A particle in a wavy disc with the harmonics 3 and 4

A hard wall follows (0.6ρ cos t, ρ sin t), with ρ = 1 + 0.15 cos 3t − 0.05 cos 4t. Bound the lowest eigenvalue λ of the continuum −∇² inside.

Bounds, including those on the sums u and v, are rounded outwards (lower ones down, upper ones up). Percentages come from the printed bounds.

The area is 0.6075π, so Faber–Krahn gives λ ≥ 9.519. In polar coordinates, these two sums solve −∇²ψ = k²ψ exactly, for k = 3.28 and 3.48:

u = J₀(3.28r) + 0.22 J₁(3.28r) cos θ − 0.84 J₂(3.28r) cos 2θ + 0.7 J₃(3.28r) cos 3θ − 0.62 J₄(3.28r) cos 4θ
v = J₀(3.48r) + 0.32 J₁(3.48r) cos θ − 0.68 J₂(3.48r) cos 2θ + 0.46 J₃(3.48r) cos 3θ − 0.6 J₄(3.48r) cos 4θ

Along the part of the wall that symmetry doesn't repeat, with each term rounded to four decimals and left out if that gives zero:

t | r, θ | u on the wall | v on the wall
0° | 0.660, 0.0° | 0.1300 + 0.1234 − 0.3259 + 0.1094 − 0.0279 = 0.0090 | 0.0573 + 0.1729 − 0.2811 + 0.0825 − 0.0332 = −0.0016
15° | 0.686, 24.1° | 0.0824 + 0.1101 − 0.2270 + 0.0366 + 0.0035 = 0.0056 | 0.0088 + 0.1527 − 0.1947 + 0.0276 + 0.0041 = −0.0015
30° | 0.739, 43.9° | −0.0101 + 0.0816 − 0.0140 − 0.0943 + 0.0411 = 0.0043 | −0.0836 + 0.1103 − 0.0119 − 0.0704 + 0.0485 = −0.0071
45° | 0.778, 59.0° | −0.0744 + 0.0547 + 0.1791 − 0.1584 + 0.0273 = 0.0283 | −0.1463 + 0.0723 + 0.1505 − 0.1175 + 0.0321 = −0.0089
60° | 0.802, 70.9° | −0.1110 + 0.0333 + 0.3052 − 0.1420 − 0.0127 = 0.0728 | −0.1812 + 0.0432 + 0.2549 − 0.1049 − 0.0149 = −0.0029
75° | 0.850, 80.9° | −0.1802 + 0.0144 + 0.3804 − 0.0871 − 0.0524 = 0.0751 | −0.2456 + 0.0180 + 0.3133 − 0.0639 − 0.0610 = −0.0392
90° | 0.950, 90.0° | −0.2968 + 0.4082 − 0.0917 = 0.0197 | −0.3456 + 0.3248 − 0.1051 = −0.1259
105° | 1.058, 99.1° | −0.3757 − 0.0053 + 0.3688 + 0.1233 − 0.0995 = 0.0116 | −0.3981 − 0.0031 + 0.2788 + 0.0862 − 0.1120 = −0.1482
120° | 1.077, 109.1° | −0.3843 − 0.0089 + 0.2999 + 0.2303 − 0.0305 = 0.1065 | −0.4013 − 0.0036 + 0.2242 + 0.1602 − 0.0342 = −0.0547
135° | 0.953, 121.0° | −0.3000 − 0.0329 + 0.1920 + 0.2314 + 0.0516 = 0.1421 | −0.3481 − 0.0351 + 0.1526 + 0.1660 + 0.0591 = −0.0055
150° | 0.739, 136.1° | −0.0101 − 0.0816 − 0.0140 + 0.0943 + 0.0411 = 0.0297 | −0.0836 − 0.1103 − 0.0119 + 0.0704 + 0.0485 = −0.0869
165° | 0.552, 155.9° | 0.3347 − 0.1168 − 0.1729 − 0.0214 + 0.0016 = 0.0252 | 0.2706 − 0.1696 − 0.1518 − 0.0164 + 0.0019 = −0.0653
180° | 0.480, 180.0° | 0.4700 − 0.1248 − 0.2105 − 0.0486 − 0.0088 = 0.0773 | 0.4151 − 0.1843 − 0.1866 − 0.0374 − 0.0106 = −0.0038

A fine grid with a bound on the second derivative proves u ≥ 0.0012 and v ≤ −0.0011 on the whole wall. As v(0) = 1, a nodal domain of v lies inside, so λ ≤ 3.48² = 12.1104. If u were negative somewhere inside, that nodal domain would have the level 3.28², and so by Faber–Krahn an area of at least 0.5375π. For r ≤ 0.3, |Jₘ(x)| ≤ (x/2)ᵐ/m! gives u ≥ J₀(0.984) − 0.226 > 0. The remaining area 0.5175π is too small. So u is positive, and by Barta λ ≥ 3.28² = 10.7584. Linear programs for the coefficients, which must leave a margin for the gaps in the grid, give:

highest order | lower | upper | gap/upper | time
0 | 4.90 | none found | – | 0.3 s
1 | 5.6 | 17.4 | 68% | 0.5 s
2 | 8.7 | 13.3 | 35% | 0.3 s
4 | 10.8 | 12.1 | 11% | 0.5 s
7 | 11.19 | 11.71 | 4.4% | 0.8 s
11 | 11.31 | 11.57 | 2.2% | 1.2 s
17 | 11.37 | 11.51 | 1.2% | 1.9 s

The best lower bound, 11.37, beats Faber–Krahn by 19%.